Weighted Anderson clusters for the spin-(½, 2, ½, 2) Heisenberg chain of corner-sharing pentagons

Each cell n ∈ ℤ has spins aₙ, bₙ, cₙ and dₙ of lengths ½, 2, ½ and 2 (ħ = 1), and

H = Σₙ [aₙ·bₙ + bₙ·dₙ + dₙ·aₙ₊₁ + 0.75 (aₙ·cₙ + cₙ·aₙ₊₁)].

Bound the ground-state energy per cell, e, by sharing each coupling among its copies in a finite cluster, equally and then optimally.

Gaps come from the printed, rounded bounds.

If the translates of K add up to H, then e is at least K's lowest level. All bounds are verified and rounded outwards. On the consecutive sites a₁, b₁, c₁, d₁, a₂ (written a₁…a₂), equal shares give

K = a₁·b₁ + b₁·d₁ + d₁·a₂ + (3/4) (a₁·c₁ + c₁·a₂).

The lowest sectors of K begin at −8.504 for total spin ½ (6 multiplets), −7.428 for 3/2 (8), −5.410 for 5/2 (8) and −2.445 for 7/2 (7). So e ≥ −8.504.

On a₁…b₂, equal shares give

K = (1/2) (a₁·b₁ + a₂·b₂) + b₁·d₁ + d₁·a₂ + (3/4) (a₁·c₁ + c₁·a₂).

The lowest sectors of K begin at −7.161 for total spin ½ (16 multiplets), −8.179 for 3/2 (29), −8.050 for 5/2 (33) and −6.961 for 7/2 (28). So e ≥ −8.179.

The lowest multiplet has ⟨a₁·b₁⟩ = −0.76 and ⟨a₂·b₂⟩ = −1.10. To first order, moving part of a positive coupling to a copy with a higher mean raises the level. Optimizing and rounding gives

K = 0.6 a₁·b₁ + 0.4 a₂·b₂ + b₁·d₁ + d₁·a₂ + 0.75 a₁·c₁ + 0.75 c₁·a₂.

The lowest sectors of K begin at −7.164 for total spin ½, −8.1625 for 3/2, −8.108 for 5/2 and −7.004 for 7/2. So e ≥ −8.163.

Matrix-product states of bond dimension χ give e ≤ −7.293 (χ = 2), −7.773 (χ = 4), −7.847 (χ = 8), −7.873 (χ = 16), −7.878 (χ = 32) and −7.879 (χ = 48). For 8 of the 13 clusters tried, picked by their results, the table has the lower bound with equal shares, that level's total spin, and the bound with optimized shares. A gap is the distance to −7.879 as a fraction of |e| ≈ 7.879.

cluster | spins | states | equal shares | total spin | gap | optimized | gap | time
a₁…a₂ | 5 | 200 | −8.504 | ½ | 7.9% | −8.504 | 7.9% | 0.02 s
a₁…b₂ | 6 | 1000 | −8.179 | 3/2 | 3.8% | −8.163 | 3.6% | 0.05 s
a₁…c₂ | 7 | 2000 | −8.161 | 3 | 3.6% | −8.087 | 2.6% | 0.08 s
c₁…a₃ | 7 | 2000 | −8.161 | 3 | 3.6% | −8.087 | 2.6% | 0.07 s
b₁…d₂ | 7 | 5000 | −8.293 | ½ | 5.3% | −8.293 | 5.3% | 0.03 s
d₁…b₃ | 7 | 5000 | −8.174 | 5/2 | 3.7% | −8.052 | 2.2% | 0.08 s
a₁…d₂ | 8 | 10000 | −8.271 | 1 | 5.0% | −8.074 | 2.5% | 0.2 s
a₁…a₃ | 9 | 20000 | −8.143 | ½ | 3.4% | −8.000 | 1.5% | 0.3 s

So −8.000 ≤ e ≤ −7.879. The lower bound comes from the row a₁…a₃, by a separate certificate that is not printed. Optimized, d₁…b₃ already beats the −8.143 of nine spins with equal shares. The cluster b₁…d₂, which cuts a₁·b₁, a₁·c₁ on the left and d₂·a₃, c₂·a₃ on the right, leaves an optimized gap of 0.414, which is 2.4 times the 0.173 of d₁…b₃, which cuts b₁·d₁, c₁·a₂ on the left and b₃·d₃, a₃·c₃ on the right. On a₁…c₂ optimizing gains 0.074. With the rest kept equal, reweighting aₙ·bₙ alone recovers 66% of the unrounded gain; aₙ·cₙ alone, 91% (separate gains need not add up).

On a₁…a₃, the rounded shares below, listed from left to right, prove e ≥ −8.001. This cluster's −8.000 in the table above uses the shares before rounding. At the optimum, some state of the lowest level gives all copies of a term one mean. The means are uncertified.

term | copies' means at equal shares | new shares | common mean at the optimum | trial state
aₙ·bₙ | −1.30, −1.11 | 0.2, 0.8 | −1.123 | −1.079
bₙ·dₙ | −5.56, −5.56 | 0.5, 0.5 | −5.572 | −5.582
dₙ·aₙ₊₁ | −1.11, −1.30 | 0.8, 0.2 | −1.123 | −1.079
aₙ·cₙ | −0.32, 0.09 | 0.23, 0.52 | −0.120 | −0.093
cₙ·aₙ₊₁ | 0.09, −0.32 | 0.52, 0.23 | −0.120 | −0.093

With coupling J on aₙ·cₙ and cₙ·aₙ₊₁, the cluster a₁…b₂ has these rounded best shares. The upper bounds use χ ≤ 16.

J | equal-share bound | shares of aₙ·bₙ | e ≥ | e ≤
0.375 | −8.035 | 0.45, 0.55 | −8.031 | −7.824
1.125 | −8.413 | 0.75, 0.25 | −8.330 | −7.961
1.5 | −8.696 | 0.75, 0.25 | −8.526 | −8.091
2.25 | −9.330 | 0.9, 0.1 | −8.977 | −8.528